Sharing out the kinetic energy in Li₂H₅¹⁰⁺ as a piece of the face-centred cubic lattice

Nuclei 1–7, of charges 1, 3, 1, 1, 3, 1, 1, are fixed at (0,0,1), (0,1,0), (0,2,1), (1,1,1), (1,2,2), (2,0,1) and (2,2,1), in units of 0.6/√2. An electron in ℝ³, at distances r₁, …, r₇ from them, has H = −½Δ − 1/r₁ − 3/r₂ − 1/r₃ − 1/r₄ − 3/r₅ − 1/r₆ − 1/r₇ in atomic units. How well do fragments of fewer than 7 nuclei bound its ground energy E from below?

Bounds are rounded outwards (lower ones down, upper ones up). Gaps, and the percentages of them closed, come from the printed bounds.

The point group C₂ makes the sites within {1,7} and {2,5} equivalent. The distances are
site | to 1 | to 2 | to 3 | to 4 | to 5 | to 6 | to 7
1 | 0 | 0.6 | 0.849 | 0.6 | 1.04 | 0.849 | 1.2
2 | 0.6 | 0 | 0.6 | 0.6 | 1.04 | 1.04 | 1.04
3 | 0.849 | 0.6 | 0 | 0.6 | 0.6 | 1.2 | 0.849
4 | 0.6 | 0.6 | 0.6 | 0 | 0.6 | 0.6 | 0.6
6 | 0.849 | 1.04 | 1.2 | 0.6 | 1.04 | 0 | 0.849

If H is an average of Hamiltonians with charges on fewer sites, E is at least the average of their ground energies, since H's ground state is a trial state for each of these fragments. If each fragment's weight is shared among its images under C₂, it's enough to match the total charges 2 on {1,7}, 6 on {2,5}, 1 on {3}, 1 on {4} and 1 on {6}. Single atoms do best with charge 11 each and the weights 2/11, 6/11, 1/11, 1/11 and 1/11, which gives E ≥ −60.5. For more sites, a search with linear programs picks weights, and charges in steps of 0.5. Beyond pairs it skips some sets of sites, favouring the most spread out. Pairs are certified in spheroidal coordinates, larger fragments by Birman–Schwinger.

With nearest-neighbour pairs:
−½Δ − 4/r₁ − 7/r₂ (sites 0.6 apart) ≥ −31.35, weight 1/2
−½Δ − 7/r₂ − 4/r₃ (sites 0.6 apart) ≥ −31.35, weight 1/4
−½Δ − 7/r₂ − 4/r₄ (sites 0.6 apart) ≥ −31.35, weight 3/28
−½Δ − 4/r₄ − 7/r₆ (sites 0.6 apart) ≥ −31.35, weight 1/7
The charges add up: (1/2)(4) = 2 on {1,7}; (1/2)(7) + (1/4)(7) + (3/28)(7) = 6 on {2,5}; (1/4)(4) = 1 on {3}; (3/28)(4) + (1/7)(4) = 1 on {4}; (1/7)(7) = 1 on {6}. So E ≥ −(1/2)(31.35) − (1/4)(31.35) − (3/28)(31.35) − (1/7)(31.35) ≥ −31.35.

With all pairs:
−½Δ − 5.5/r₁ − 5.5/r₇ (sites 1.2 apart) ≥ −19.94, weight 2/11
−½Δ − 5/r₂ − 5.5/r₄ (sites 0.6 apart) ≥ −24.73, weight 2/23
−½Δ − 5.5/r₂ − 6/r₄ ≥ −28.43, weight 2/23
−½Δ − 5.5/r₂ − 5.5/r₅ (sites 1.04 apart) ≥ −20.87, weight 117/253
−½Δ − 5.5/r₃ − 5.5/r₆ (sites 1.2 apart) ≥ −19.94, weight 2/11
The charges add up: (2/11)(11) = 2 on {1,7}; (2/23)(5) + (2/23)(5.5) + (117/253)(11) = 6 on {2,5}; (2/11)(5.5) = 1 on {3}; (2/23)(5.5) + (2/23)(6) = 1 on {4}; (2/11)(5.5) = 1 on {6}. So E ≥ −(2/11)(19.94) − (2/23)(24.73) − (2/23)(28.43) − (117/253)(20.87) − (2/11)(19.94) ≥ −21.53.

With triples:
−½Δ − 3.5/r₁ − 3.5/r₂ − 4.5/r₅ (sites 0.6, 1.04, 1.04 apart) ≥ −18.16, weight 18/329
−½Δ − 4/r₁ − 3.5/r₃ − 4/r₇ (sites 0.849, 1.2, 0.849 apart) ≥ −17.14, weight 9/94
−½Δ − 3.5/r₁ − 3/r₄ − 3.5/r₅ (sites 0.6, 1.04, 0.6 apart) ≥ −16.96, weight 4/47
−½Δ − 3.5/r₁ − 3.5/r₄ − 4/r₅ ≥ −19.64, weight 10/47
−½Δ − 4/r₂ − 2.5/r₃ − 4/r₅ (sites 0.6, 1.04, 0.6 apart) ≥ −17.79, weight 25/94
−½Δ − 4/r₂ − 4/r₅ − 3.5/r₆ (sites 1.04, 1.04, 1.04 apart) ≥ −16.35, weight 2/7
The charges add up: (18/329)(3.5) + (9/94)(8) + (4/47)(3.5) + (10/47)(3.5) = 2 on {1,7}; (18/329)(8) + (4/47)(3.5) + (10/47)(4) + (25/94)(8) + (2/7)(8) = 6 on {2,5}; (9/94)(3.5) + (25/94)(2.5) = 1 on {3}; (4/47)(3) + (10/47)(3.5) = 1 on {4}; (2/7)(3.5) = 1 on {6}. So E ≥ −(18/329)(18.16) − (9/94)(17.14) − (4/47)(16.96) − (10/47)(19.64) − (25/94)(17.79) − (2/7)(16.35) ≥ −17.66.

With quadruples:
−½Δ − 3.5/r₁ − 3.5/r₂ − 3.5/r₅ − 3.5/r₇ (sites 0.6, 1.04, 1.2, 1.04, 1.04, 0.6 apart) ≥ −20.86, weight 27/100
−½Δ − 2/r₁ − 3/r₃ − 2.5/r₄ − 0.5/r₆ (sites 0.849, 0.6, 0.849, 0.6, 1.2, 0.6 apart) ≥ −12.77, weight 1/200
−½Δ − 2.5/r₁ − 3.5/r₃ − 3/r₄ − 0.5/r₆ ≥ −16.29, weight 1/25
−½Δ − 3/r₂ − 2.5/r₃ − 3/r₅ − 2/r₆ (sites 0.6, 1.04, 1.04, 0.6, 1.2, 1.04 apart) ≥ −15.43, weight 41/500
−½Δ − 3/r₂ − 2.5/r₃ − 3/r₅ − 2.5/r₆ ≥ −15.93, weight 32/125
−½Δ − 3/r₂ − 2.5/r₄ − 3/r₅ − 0.5/r₆ (sites 0.6, 1.04, 1.04, 0.6, 0.6, 1.04 apart) ≥ −14.13, weight 347/1000
The charges add up: (27/100)(7) + (1/200)(2) + (1/25)(2.5) = 2 on {1,7}; (27/100)(7) + (41/500)(6) + (32/125)(6) + (347/1000)(6) = 6 on {2,5}; (1/200)(3) + (1/25)(3.5) + (41/500)(2.5) + (32/125)(2.5) = 1 on {3}; (1/200)(2.5) + (1/25)(3) + (347/1000)(2.5) = 1 on {4}; (1/200)(0.5) + (1/25)(0.5) + (41/500)(2) + (32/125)(2.5) + (347/1000)(0.5) = 1 on {6}. So E ≥ −(27/100)(20.86) − (1/200)(12.77) − (1/25)(16.29) − (41/500)(15.43) − (32/125)(15.93) − (347/1000)(14.13) ≥ −16.60.

All 7 nuclei together, with 9 Sturmian shells each, give −15.899 ≤ E ≤ −15.844 in 1.6 s. Gaps are measured from −15.844.
fragments | site sets tried | lower | gap/(−E) | previous gap closed | added time
atoms | 5 | −60.5 | 282% | – | –
nearest-neighbour pairs | 6 | −31.35 | 98% | 65% | 0.7 s
all pairs | 13 | −21.53 | 36% | 63% | 0.4 s
triples | 12 | −17.66 | 11% | 68% | 21 s
quadruples | 9 | −16.60 | 4.8% | 58% | 29 s

By weight, the chosen pairs are 1.02 apart, against 0.809 over all 21 pairs. Searching again without one pair and its equivalents takes −21.53 to −24.50 for {2,5}, −21.70 for {3,6}, −21.70 for {1,7} and −21.61 for {2,4}. The pair bound lets each fragment choose its own state, with these uncertified moments:
state | ⟨−½Δ⟩ | ⟨1/r⟩ at 1,7 | ⟨1/r⟩ at 2,5 | ⟨1/r⟩ at 3 | ⟨1/r⟩ at 4 | ⟨1/r⟩ at 6
{1,7}, charges 5.5, 5.5 | 14.2 | 3.10 | – | – | – | –
{2,4}, charges 5, 5.5 | 13.4 | – | 2.84 | – | 4.36 | –
{2,4}, charges 5.5, 6 | 15.7 | – | 2.87 | – | 4.73 | –
{2,5}, charges 5.5, 5.5 | 13.7 | – | 3.14 | – | – | –
{3,6}, charges 5.5, 5.5 | 14.2 | – | – | 3.10 | – | 3.10
all 7 | 4.7 | 1.48 | 2.04 | 1.97 | 2.26 | 1.15
On average they pay 14.0 of kinetic energy for 35.5 of attraction, where the real state pays 4.7 for 20.5.